Casimir bounds for V₁₅ as a pair of 7-rings joined through a linking site

Sites 1, 8, 15 are V³⁺ (s = 1); sites 2…7, 9…14 are V⁴⁺ (s = 1/2). H = Σ J Sᵢ·Sⱼ over 16 bonds (model values, cm⁻¹):
J = 200 on 2–3, 6–7, 9–10, 13–14
J = 100 on 3–4, 4–5, 5–6, 10–11, 11–12, 12–13
J = 40 on 1–2, 1–7, 8–9, 8–14
J = −10 on 1–15, 8–15
Bound E₀, the lowest of its 110,592 energies, by splitting H into solvable pieces.

Bounds are rounded outwards (lower ones down, upper ones up). Gaps, the slack and its shares come from the printed numbers.

If H is a sum of pieces, E₀ is at least the sum of their lowest eigenvalues. S(A) sums the spins on the sites A, so S(A)² = Σ s(s+1) + 2Σ Sᵢ·Sⱼ. Two such spins of sizes a and b, coupled to c (written a ⊗ b → c), have S(A)·S(B) = [c(c+1) − a(a+1) − b(b+1)]/2. Images are under the 8 symmetries generated by (9 14)(10 13)(11 12), (2 7)(3 6)(4 5) and (1 8)(2 9)(3 10)(4 11)(5 12)(6 13)(7 14).

Minimizing each bond, E₀ ≥ −4×40×(1/2)×(1 + 1) − 2×10×1×1 − 4×200×(1/2)×(1/2 + 1) − 6×100×(1/2)×(1/2 + 1) = −1230. That would need S₂·S(1,3) = −1 − 0.75 = −1.75, below its minimum −1.25.

A star is a site with some of its neighbours. A linear program shares the couplings among stars:
  40 S₂·S(1,3) ≥ −40×(1/2)×(3/2 + 1) = −50; likewise S₇·S(1,6), S₉·S(8,10) and S₁₄·S(8,13)
  50 S₃·S(2,4) ≥ −50×(1/2)×(1 + 1) = −50; likewise S₆·S(5,7), S₁₀·S(9,11) and S₁₃·S(12,14)
  50 S₄·S(3,5) ≥ −50×(1/2)×(1 + 1) = −50; likewise S₅·S(4,6), S₁₁·S(10,12) and S₁₂·S(11,13)
  −10 S₁·S₁₅ ≥ −10×1×1 = −10; likewise S₈·S₁₅
  110 S₂·S₃ ≥ −110×(1/2)×(1/2 + 1) = −82.5; likewise S₆·S₇, S₉·S₁₀ and S₁₃·S₁₄
Pairs in several pieces get their full J: 110 + 50 + 40 = 200 on 2–3; 2×50 = 100 on 3–4, 4–5 (and pairs equivalent by symmetry). So E₀ ≥ −4×50 − 4×50 − 4×50 − 2×10 − 4×82.5 = −950.

S(A)², S(B)² and S(A)·S(B) commute, so mixed pieces are solvable too, bonded or not:
  32 S₂·S(1,3,5,6,7) + 4 S(1,3,5,6,7)² is least at 1/2 ⊗ 2 → 3/2: 32×(−1.5) + 4×6 = −24 [4 images]
  −32 S(2,3)·S(4,5,6,7) + 20 S(2,3)² + 4 S(4,5,6,7)² is least at 1 ⊗ 2 → 3: −32×2 + 20×2 + 4×6 = 0 [4 images]
  −4 S(4,5)·S(1,2,3,7) + 5 S(4,5)² is least at 1 ⊗ 5/2 → 7/2: −4×2.5 + 5×2 = 0 [4 images]
  44 S(2,3,4)² ≥ 44×(1/2)×(3/2) = 33; likewise S(5,6,7)², S(9,10,11)² and S(12,13,14)²
  12 S(2,3,6)² ≥ 12×(1/2)×(3/2) = 9; likewise S(3,6,7)², S(9,10,13)² and S(10,13,14)²
  32 S₄·S(3,5) + 10 S(3,5)² is least at 1/2 ⊗ 1 → 1/2: 32×(−1) + 10×2 = −12 [4 images]
  −16 S₁·S₃ ≥ −16×1×(1/2) = −8; likewise S₁·S₆, S₈·S₁₀ and S₈·S₁₃
  −10 S₁·S₁₅ ≥ −10×1×1 = −10; likewise S₈·S₁₅
  −64 S₂·S₄ ≥ −64×(1/2)×(1/2) = −16; likewise S₅·S₇, S₉·S₁₁ and S₁₂·S₁₄
Pairs in several pieces get their full J: 32 + 8 = 40 on 1–2; 2×8 − 16 = 0 on 1–3; 8 − 2×4 = 0 on 1–4; 88 + 40 + 32 + 24 + 2×8 = 200 on 2–3; 88 + 2×8 − 2×4 − 32 − 64 = 0 on 2–4; 32 + 8 − 2×4 − 32 = 0 on 2–5; 32 + 24 + 8 − 2×32 = 0 on 2–6; 2×32 − 2×32 = 0 on 2–7; 88 + 32 + 2×8 − 4 − 32 = 100 on 3–4; 20 + 2×8 − 4 − 32 = 0 on 3–5; 2×24 + 2×8 − 2×32 = 0 on 3–6; 2×32 + 2×10 + 2×8 = 100 on 4–5 (and pairs equivalent by symmetry). Subtract the squares' s(s+1) terms, 1080×0.75 + 16×2 = 842. So E₀ ≥ −4×24 + 4×33 + 4×9 − 4×12 − 4×8 − 2×10 − 4×16 − 842 = −934.

Any state's mean energy bounds E₀ from above. A collinear state with 2, 4, 6, 9, 11, 13 down frustrates 1–7, 8–14 and gives −4×50 − 6×25 − 2×20 − 2×10 + 2×20 = −370. In a coupled state Sᵢ acts as gᵢS(A) (projection theorem), with g = 1 at first. Joining A to B adds the energy K times the product S(A)·S(B), where K = Σ J gᵢgⱼ over the bonds between them:
  Align S(1,8,15) to 3: g = 1/3, inner bonds −2×10×1 = −20.
  S₆ with S₇, 1/2 ⊗ 1/2 → 0: product (0 − 0.75 − 0.75)/2 = −0.75, K = 200, energy −150.
  S₁₁ with S₁₂, 1/2 ⊗ 1/2 → 0: product (0 − 0.75 − 0.75)/2 = −0.75, K = 100, energy −75.
  S₁₃ with S₁₄, 1/2 ⊗ 1/2 → 0: product (0 − 0.75 − 0.75)/2 = −0.75, K = 200, energy −150.
  S₂ with S₃, 1/2 ⊗ 1/2 → 0: product (0 − 0.75 − 0.75)/2 = −0.75, K = 200, energy −150.
  S₉ with S₁₀, 1/2 ⊗ 1/2 → 0: product (0 − 0.75 − 0.75)/2 = −0.75, K = 200, energy −150.
  S₄ with S₅, 1/2 ⊗ 1/2 → 0: product (0 − 0.75 − 0.75)/2 = −0.75, K = 100, energy −75.
So E₀ ≤ −20 − 4×150 − 2×75 = −770, with S = 3 carried by S(1,8,15).

method | certified E₀ | relative gap to −815.25
16 bonds | ≥ −1230.00 | 51%
+ 21 stars | ≥ −950.00 | 17%
34 pieces as above | ≥ −934.00 | 15%
SDP, ⟨O†O⟩ ≥ 0 for O linear in the spins (26 moments, <0.1 s) | ≥ −1183.74 | 45%
SDP, O quadratic (750 moments, 0.8 s) | ≥ −816.20 | 0.12%
collinear | ≤ −370.00 | 55%
coupled | ≤ −770.00 | 5.6%
matrix-product state (17 multiplets kept, S = 3, 1 s) | ≤ −815.25 | 0

Uncertified ⟨Sᵢ·Sⱼ⟩, averaged over images, in the matrix-product state (coupled state in brackets): −0.203 (0.000) on 1–2, 0.982 (1.000) on 1–15, −0.704 (−0.750) on 2–3, −0.152 (0.000) on 3–4, −0.697 (−0.750) on 4–5. The last split's slack, −815.25 + 934 = 118.75, divides among its pieces by how far their means in that state (from unrounded correlations) exceed their minima:
piece | mean | minimum | share with images
−64 S₂·S₄ | −7.7 | −16 | 28%
32 S₂·S(1,3,5,6,7) + 4 S(1,3,5,6,7)² | −17.4 | −24 | 22%
−16 S₁·S₃ | −2.8 | −8 | 18%
−32 S(2,3)·S(4,5,6,7) + 20 S(2,3)² + 4 S(4,5,6,7)² | 3.9 | 0 | 13%
32 S₄·S(3,5) + 10 S(3,5)² | −9.7 | −12 | 8%
44 S(2,3,4)² | 34.3 | 33 | 4%
12 S(2,3,6)² | 10.2 | 9 | 4%
−4 S(4,5)·S(1,2,3,7) + 5 S(4,5)² | 0.75 | 0 | 3%
−10 S₁·S₁₅ | −9.82 | −10 | <0.5%